Three electrons in a tilted box with a barrier, in one dimension

Three electrons (ħ = m = 1) move in the continuum between hard walls at x = ±3, in the potential v(x) = 0.2x + χ[−0.25, 0.25], where χ is 1 on its interval and 0 elsewhere. They have the softened Coulomb repulsion w(r) = 1/√(r² + 1). E is the lowest doublet, and E′ the lowest quartet.

Bounds, including those on w, one-electron levels and Onsager's cost, are rounded outwards (lower ones down, upper ones up). Tabulated gaps and the percentage recovered come from the printed numbers.

The lowest one-electron levels are:
orbital | free wavenumber | energy to first order in v | certified at least
1 | (1/6)π | 0.137 + 0.166 | 0.118
2 | (1/3)π | 0.548 + 0.004 | 0.650
3 | (1/2)π | 1.234 + 0.158 | 1.371
4 | (2/3)π | 2.193 + 0.014 | 2.244
Dropping w gives E ≥ 2 × 0.118 + 0.650 = 0.886, and w ≥ w(6) ≥ 0.164 for each of three pairs raises that to 1.378.

Onsager: w is positive definite, so the three electrons with countercharges 0.8, 1 and 1 at −2, −1 and 1.25 have energy ≥ 0, self-terms included. In place of their repulsion, v gains 0.8w(|x + 2|) + w(|x + 1|) + w(|x − 1.25|), at a cost of ½(3 + 0.8² + 1² + 1²)w(0) + 0.8w(1) + w(2.25) + 0.8w(3.25) ≤ 4.028. The new levels give E ≥ 2 × 1.949 + 2.243 − 4.028 = 2.113, recovering 76% of w's effect (about 1.61).

A preliminary trial state gives E ≤ 2.5. Bazley's inequality w ≥ P[P(w + c)⁻¹P]⁻¹P − c holds for any projection P and shift c > 0. If P keeps the orbital products with energy under the cutoff 2.5 + 3c, all others stay at or above 2.5, and a finite matrix gives the bound. Projected singly, the pairs in the orbitals (1,1,2), even or odd under exchange, would trade means for harmonic means:
pair | number | ⟨w⟩ | 1/⟨1/(w + 0.1)⟩ − 0.1
(1,1) even | 1 | 0.764 | 0.706
(1,2) odd | 1.5 | 0.493 − 0.074 ≈ 0.419 | 0.385
(1,2) even | 0.5 | 0.493 + 0.074 ≈ 0.567 | 0.480
First order is about 0.886 + 0.764 + 1.5 × 0.419 + 0.5 × 0.567 ≈ 2.562. The cutoff 2.8 keeps seven doublets and gives 2.473. The best trial state's main configurations in the first eight orbitals have these uncertified weights.
orbitals | energy | in that matrix's lowest state | in the best trial state
(1,1,2) | 2 × 0.118 + 0.650 = 0.886 | 0.9491 | 0.9434
(1,1,3) | 2 × 0.118 + 1.371 = 1.607 | 0.0374 | 0.0392
(1,2,3) | 0.118 + 0.650 + 1.371 = 2.139 | 0.0082 | 0.0091
(1,1,4) | 2 × 0.118 + 2.244 = 2.480 | 0.0040 | 0.0046
(2,3,3) | 0.650 + 2 × 1.371 = 3.392 | left out | 0.0011
(2,2,3) | 2 × 0.650 + 1.371 = 2.671 | 0.0007 | 0.0008
(1,2,4) | 0.118 + 0.650 + 2.244 = 3.012 | left out | 0.0007
all others | – | 0.0006 | 0.0011

Rayleigh–Ritz gives upper bounds, and gaps are relative to w's effect, 1.61.
c | cutoff | states | lower | upper | gap | time
0.1 | 2.8 | 7 | 2.473 | 2.502 | 1.8% | 40 ms
0.7 | 4.6 | 19 | 2.4912 | 2.4951 | 0.24% | 60 ms
2 | 8.5 | 57 | 2.49364 | 2.49399 | 0.022% | 70 ms
5 | 17.5 | 200 | 2.493861 | 2.493885 | 0.0015% | 90 ms
10 | 32.5 | 541 | 2.493866 | 2.493883 | 0.0011% | 0.25 s
At the fixed cutoff 17.5, c = 0.25 gives 2.493822, c = 2.5 gives 2.493855, c = 5 gives 2.493861 and c = 5.5 gives only the omitted states' 17.5 − 3 × 5.5 = 1. Altogether 2.493866 ≤ E ≤ 2.493883. Even without w, the enclosures of the orbital energies would leave a gap of 2.0×10⁻⁵.

The same method encloses the other state.
state | bound without w | main orbitals and weight | lower | upper | minus E
lowest quartet | 2.139 | (1,2,3), 99% | 3.513376 | 3.513402 | [1.019493, 1.019536]

Other repulsions give:
w | E | E′ − E
0.1/√(r² + 1) | [1.05426, 1.05429] | [1.22575, 1.22582]
0.25/√(r² + 1) | [1.30133, 1.30136] | [1.18704, 1.18710]
0.5/√(r² + 1) | [1.70612, 1.70615] | [1.12693, 1.12700]
1.5/√(r² + 1) | [3.25834, 3.25836] | [0.92416, 0.92422]